Boundary terms in a cluster bound for the Hubbard model with exchange on a chain with four-rings, pentagons and four sites per cell at n = 3/2

Spin-½ electrons move on an infinite one-dimensional lattice with sites A, B, C and D in each cell. Each cell's bonds, with the far end's cell offset in brackets, are of four types:
  α: A–D
  β: B–D, C–D
  γ: B–D(1), D–C(1)
  δ: C–B(1)
Coordination numbers are 1 for A, 3 for B and C, and 5 for D.

  H = Σ_bonds [−t T_ij + J S_i·S_j] + Σ_sites U d_i,

with T_ij = Σ_σ (c†_iσ c_jσ + h.c.), n_i = n_i↑ + n_i↓, d_i = n_i↑ n_i↓ and S_i the spin at i. Here t = 1, J = −1 and U = 10. There are n = 3/2 electrons per site, or 6 per cell, and e is the ground-state energy per site.

Take the cluster A0 B0 C0 D0 B1 D1, with sites numbered 1 to 6 in that order. Sites are named by position, so B1 is site B of cell 1. Which equalities between the means of equivalent operators raise its lower bound on e most, starting from equal weights?

Bounds are rounded outwards (lower ones down, upper ones up). Gaps and percentages come from the printed numbers.

Averaging a ground state over the lattice's symmetries keeps its energy and gives equivalent terms equal means. The equivalent sites are B ~ C. So if a cluster operator h has the same total coefficient, for each type of term, as one cell of H − μ Σ n_i, then 4e − 6μ = ⟨h⟩, which is at least the lowest level λ of h over all sectors of particle number and Sᶻ. Each bound has its own best μ, and a cluster's means refer to a mixture of the lowest states of h with the right density. The cluster has the bonds α 14, β 24 34 56, γ 26, δ 35. Equal weights give
  h = −(T_14 + T_35) − (2/3)(T_24 + T_34 + T_56) − 2 T_26 + 10 d_1 + (20/3)(d_2 + d_3 + d_5) + 5(d_4 + d_6) − (S_1·S_4 + S_3·S_5) − (2/3)(S_2·S_4 + S_3·S_4 + S_5·S_6) − 2 S_2·S_6 − μ[n_1 + (2/3)(n_2 + n_3 + n_5) + 0.5(n_4 + n_6)],
and e ≥ 3.89880 at μ ≈ 9.99. The largest sector has 400 states. Some of the means that should agree are (uncertified)
  d_4 0.476, d_6 0.503;
  T_24 0.232, T_34 0.329, T_56 0.249;
  n_4 1.476, n_6 1.503.

Upper bounds come from trial states. Uncorrelated sites, filled at random so as to minimize just the on-site terms, have energy 5. A Hartree–Fock state (local spins up to 0.28, a net spin of 0.25 per site) gives e ≤ 4.22269. Matrix-product states of bond dimension 16, 40 and 100 give e ≤ 4.22833, 4.22244 and 4.22192, the last with Sᶻ = 1 per cell. A gap is the distance from a lower bound to 4.22192, relative to the energy 5 − 4.22192 = 0.77808 gained over the uncorrelated sites.

If operators F and G are equivalent in the lattice, a multiple of F − G may be added to h, and the best one forces ⟨F⟩ = ⟨G⟩. We write X_ij = Σ_σ (c†_iσ c_jσ + h.c.) n_i,−σ and S_ij = ½ c†_i σ c_j + h.c. (σ being the Pauli matrices). For the five types of operator whose means disagree most, among simple ones on up to three orbitals, imposing just the most violated relation gives
  n_1 T_34 − n_1 T_24, with mean 0.145: e ≥ 3.89978;
  n_2 T_34 − n_3 T_24, with mean 0.131: e ≥ 3.89998;
  n_6 T_34 − n_4 T_56, with mean 0.128: e ≥ 3.89991;
  n_5 T_34 − n_3 T_56, with mean 0.107: e ≥ 3.89955;
  X_34 − X_24, with mean 0.097: e ≥ 3.90014.
Each step below makes such trials and keeps the best, reoptimizing all coefficients. An arrow is a translation, and ~ another symmetry.
step | F | G | their sites | ⟨F⟩, ⟨G⟩ before | both after | lower bound | its rise as a share of the starting gap
1 | X_34 | X_24 | C0 D0 ~ B0 D0 | 0.329, 0.232 | 0.274 | 3.90014 | 0.4%
2 | n_3 n_5 n_6 | n_3 n_4 n_5 | C0 B1 D1 ~ C0 D0 B1 | 3.096, 3.038 | 3.056 | 3.90051 | 0.1%
3 | T_13 | T_12 | A0 C0 ~ A0 B0 | 0.104, 0.057 | 0.073 | 3.90084 | 0.1%
4 | X_45 | X_63 | D0 B1 ~ D1 C0 | −0.014, −0.065 | −0.040 | 3.90145 | 0.2%
5 | n_6 d_3 | n_4 d_5 | D1 C0 ~ D0 B1 | 0.781, 0.723 | 0.751 | 3.90166 | 0.1%
6 | n_1 n_2 n_4 | n_1 n_3 n_4 | A0 B0 D0 ~ A0 C0 D0 | 3.018, 2.987 | 3.003 | 3.90191 | 0.1%
7 | S_4·S_35 | S_6·S_35 | D0 C0 B1 ~ D1 C0 B1 | −0.074, −0.116 | −0.097 | 3.90289 | 0.3%
8 | S_3·S_14 | S_2·S_14 | C0 A0 D0 ~ B0 A0 D0 | −0.095, −0.114 | −0.097 | 3.90312 | 0.1%
9 | n_6 T_45 | n_4 T_36 | D1 D0 B1 ~ D0 C0 D1 | −0.068, −0.079 | −0.075 | 3.90324 | 0.04%
10 | n_1 T_24 | n_1 T_34 | A0 B0 D0 ~ A0 C0 D0 | 0.383, 0.374 | 0.377 | 3.90341 | 0.1%

At step 7 the largest mismatch, 0.053 between n_6 T_34 and n_4 T_56, would have gained 0.00022, against 0.00098 for the one kept. Steps 1, 2, 3, 4, 5, 6, 7, 8, 9 and 10 bring in operators that h did not contain. Rounded to three decimals, the final certificate, at μ = 10.599, adds to h
  0.383(X_34 − X_24) + 0.141(n_3 n_5 n_6 − n_3 n_4 n_5) + 0.138(T_13 − T_12) + 0.014(X_45 − X_63) + 0.162(n_6 d_3 − n_4 d_5) + 0.168(n_1 n_2 n_4 − n_1 n_3 n_4) + 0.256(S_4·S_35 − S_6·S_35) + 0.113(S_3·S_14 − S_2·S_14) + 0.132(n_6 T_45 − n_4 T_36) + 0.171(n_1 T_24 − n_1 T_34).
With 0, 1, 2, … electrons the lowest levels are about 0.00, −10.80, −19.45, −27.47, −34.16, −39.60, −44.21, −46.00, −47.42, −47.981, −47.960, −47.28, −44.79. The proved minimum gives e ≥ [−47.98053 + 10.599 × 6]/4 ≥ 3.90336. A separate certificate, not shown, has less rounded coefficients, and its own minimum over all particle numbers gives 3.90341.

Optimizing the weights of H's terms imposes 10 relations and gives 3.90063. Whole families, with P_ij = c†_i↑ c†_i↓ c_j↓ c_j↑ + h.c., Y_ij = Σ_σ (c†_iσ c_jσ + h.c.)(n_i,−σ − n_j,−σ)² and R_kij = c†_k↑ c†_k↓ (c_i↓ c_j↑ + c_j↓ c_i↑) + h.c., add to that:
family | more relations | lower bound | share of that gap closed
+ X_ij | 11 | 3.90377 | 1.0%
+ n_k T_ij | 11 | 3.90373 | 1.0%
+ d_k T_ij | 11 | 3.90363 | 0.9%
+ S_k·S_ij | 11 | 3.90343 | 0.9%
+ T_ij | 2 | 3.90320 | 0.8%
+ d_k S_i·S_j | 11 | 3.90137 | 0.2%
+ n_k S_i·S_j | 11 | 3.90136 | 0.2%
+ the families on up to two orbitals together | 42 | 3.90381 | 1.0%
+ the families on up to three orbitals together | 111 | 3.90388 | 1.0%
The single families' largest mismatches at the optimized weights are X_13 0.112 against X_12 0.057; n_4 T_13 0.042 against n_4 T_12 −0.039; d_4 T_13 −0.070 against d_4 T_12 −0.097; S_3·S_12 −0.005 against S_2·S_13 −0.013; T_13 0.112 against T_12 0.057; d_1 S_3·S_4 0.057 against d_1 S_2·S_4 0.056; n_3 S_1·S_2 0.095 against n_2 S_1·S_3 0.094.
The families n_i n_j, n_i d_j, d_i d_j, S_i·S_j, P_ij, Y_ij, R_kij and n_k n_i n_j, with 43 relations in all, gain next to nothing alone and have no row. The last row took 2 s from a warm start, and the ten chosen relations reach 91% of its gain over their starting point.

The gap 0.31804 of the best bound splits among the terms of H by the difference of their uncertified means:
term | coefficient per site | mean in the bound | in the best trial state | part of the gap
d_i on A | 2.5 | 0.4734 | 0.5699 | 0.241
d_i on B and C | 5 | 0.5130 | 0.4929 | −0.101
d_i on D | 2.5 | 0.5005 | 0.4444 | −0.140
T_ij on α bonds | −0.25 | 0.9265 | 0.6799 | 0.062
S_i·S_j on α bonds | −0.25 | 0.0122 | 0.0316 | −0.005
T_ij on β bonds | −0.5 | 0.2536 | 0.3315 | −0.039
S_i·S_j on β bonds | −0.5 | 0.0576 | 0.0648 | −0.004
T_ij on γ bonds | −0.5 | 0.9374 | 0.3505 | 0.293
S_i·S_j on γ bonds | −0.5 | 0.0060 | 0.0640 | −0.029
T_ij on δ bonds | −0.25 | 0.9317 | 0.7496 | 0.046
S_i·S_j on δ bonds | −0.25 | 0.0051 | 0.0298 | −0.006

Result: 3.90388 ≤ e ≤ 4.22192, a gap of 41%. The lower bound comes from adding the families on up to three orbitals together, by a separate certificate that is not shown.